The order of the low levels of BeH₂⁴⁺ (line with spacings R and 2R, R = 1.25 bohr)

Two electrons move in the continuum around fixed nuclei: H(1), H(2) and Be lie on a line in that order, with spacings R and 2R, where R = 1.25. In atomic units Ĥ = h₁ + h₂ + 1/r₁₂, with h = −∇²/2 − 1/r_H(1) − 1/r_H(2) − 4/r_Be. Energies omit the nuclear repulsion, 1/1.25 + 4/2.5 + 4/3.75 ≈ 3.467. The point group is C∞v, of whose rotations about the z axis only multiples of 45° are used to sort the states. Levels are numbered 1¹Σ⁺, 2¹Σ⁺, … in each sector. How much of their order can be proved?

Bounds are rounded outwards (lower ones down, upper ones up). Gaps come from the printed numbers.

The states of h below −1.15 are counted by the eigenvalues above 1 of its Birman–Schwinger kernel. Expanding that in 1518 Sturmians, with a bound on the rest, shows that eigenvalue number 19 is at most 0.951, so there are only 18: 8×σ + 4×π + δ. Gaussian orbitals |i⟩ approximate those, and 3×π + 7×σ + δ more allow for correlation. Bounds on their residuals prove h ≥ Σ eᵢ|i⟩⟨i| − 1.15(1 − P), where P projects on all 33. These are the main ones used below, with their radius about the centre of charge, their mean inverse distance from each kind of centre (which shows where they sit) and their e:

orbital | √⟨r²⟩ | ⟨1/r_H(1)⟩ | ⟨1/r_H(2)⟩ | ⟨1/r_Be⟩ | e
1σ | 1.12 | 0.27 | 0.40 | 4.00 | −8.669
2σ | 1.41 | 0.49 | 0.87 | 0.76 | −3.006
1π | 1.64 | 0.27 | 0.39 | 1.00 | −2.649
3σ | 2.15 | 0.22 | 0.31 | 1.03 | −2.528
4σ | 2.1 | 0.86 | 0.97 | 0.61 | −2.474
2π | 2.3 | 0.42 | 0.56 | 0.46 | −1.709
5σ | 2.7 | 0.82 | 0.72 | 0.44 | −1.656

Without repulsion a configuration has its bare energy, the sum of its e. A state with an electron outside P is only known to lie above −8.669 − 1.15 = −9.819, a ceiling on every bound from these orbitals. Bazley's projection restores part of the repulsion: by Cauchy–Schwarz, 1/r₁₂ is at least the operator that is (Q r₁₂ Q)⁻¹ on a set Q of configurations and 0 elsewhere, so that replacement lowers every level. Here Q holds all 1089 products, and the true Ĥ in the same space gives upper bounds (34 s). Each gap is relative to the level's distance below the one-electron ion at −8.667.

level | leading configuration (uncertified) | its bare energy | lower | upper | gap
1¹Σ⁺ | (1σ)² 98% | −8.669 − 8.669 = −17.338 | −15.143 | −14.982 | 2.5%
1³Σ⁺ | 1σ 2σ 83% | −8.669 − 3.006 = −11.675 | −11.122 | −11.116 | 0.24%
2¹Σ⁺ | 1σ 2σ 77% | −8.669 − 3.006 = −11.675 | −11.104 | −11.096 | 0.33%
2³Σ⁺ | 1σ 4σ 74% | −8.669 − 2.474 = −11.143 | −10.598 | −10.590 | 0.42%
3¹Σ⁺ | 1σ 4σ 68% | −8.669 − 2.474 = −11.143 | −10.533 | −10.511 | 1.2%
1³Π | 1σ 1π 93% | −8.669 − 2.649 = −11.318 | −10.497 | −10.487 | 0.55%
1¹Π | 1σ 1π 87% | −8.669 − 2.649 = −11.318 | −10.441 | −10.422 | 1.1%
3³Σ⁺ | 1σ 3σ 88% | −8.669 − 2.528 = −11.197 | −10.415 | −10.404 | 0.63%
4¹Σ⁺ | 1σ 3σ 88% | −8.669 − 2.528 = −11.197 | −10.338 | −10.314 | 1.5%
2³Π | 1σ 2π 89% | −8.669 − 1.709 = −10.378 | −9.966 | −9.948 | 1.4%
2¹Π | 1σ 2π 85% | −8.669 − 1.709 = −10.378 | −9.953 | −9.932 | 1.7%
4³Σ⁺ | 1σ 5σ 85% | −8.669 − 1.656 = −10.325 | −9.927 | −9.899 | 2.3%
5¹Σ⁺ | 1σ 5σ 76% | −8.669 − 1.656 = −10.325 | −9.913 | −9.883 | 2.5%

The same calculation puts every other level at −9.819 or above, so exactly 5·1 + 2·2 + 4·3 + 2·6 = 33 states lie lower, counting each level's spin and spatial degeneracy. The proved order is 1¹Σ⁺ < 1³Σ⁺ < 2¹Σ⁺ < 2³Σ⁺ < 3¹Σ⁺ < 1³Π < 1¹Π < 3³Σ⁺ < 4¹Σ⁺ < {2³Π, 2¹Π} < {4³Σ⁺, 5¹Σ⁺}, with overlapping enclosures in braces. Repulsion puts 3¹Σ⁺ below 1¹Π, although 1σ 4σ starts 0.175 above 1σ 1π.

Separate Temple–Lehmann bounds with correlated Gaussians narrow 1¹Σ⁺ to [−14.99038832, −14.99038138], 1³Σ⁺ to [−11.117559, −11.117237] and 1³Π to [−10.489118, −10.488701].

Where one configuration makes up at least half of both a triplet and a singlet of the same symmetry, the best of these enclosures test Hund's rule. The means are those of the pure configuration in each spin:

configuration | levels | ⟨r₁₂⟩ | ⟨1/r₁₂⟩ | singlet − triplet | lower level
1σ 2σ | 1³Σ⁺, 2¹Σ⁺ | 1.86, 1.84 | 0.670, 0.758 | [0.013237, 0.021559] | triplet
1σ 4σ | 2³Σ⁺, 3¹Σ⁺ | 2.60, 2.57 | 0.530, 0.602 | [0.057, 0.087] | triplet
1σ 1π | 1³Π, 1¹Π | 1.34, 1.27 | 0.906, 1.04 | [0.047701, 0.067118] | triplet
1σ 3σ | 3³Σ⁺, 4¹Σ⁺ | 1.44, 1.40 | 0.833, 0.999 | [0.066, 0.101] | triplet
1σ 2π | 2³Π, 2¹Π | 2.71, 2.70 | 0.446, 0.463 | [−0.005, 0.034] | undecided
1σ 5σ | 4³Σ⁺, 5¹Σ⁺ | 3.17, 3.16 | 0.419, 0.440 | [−0.014, 0.044] | undecided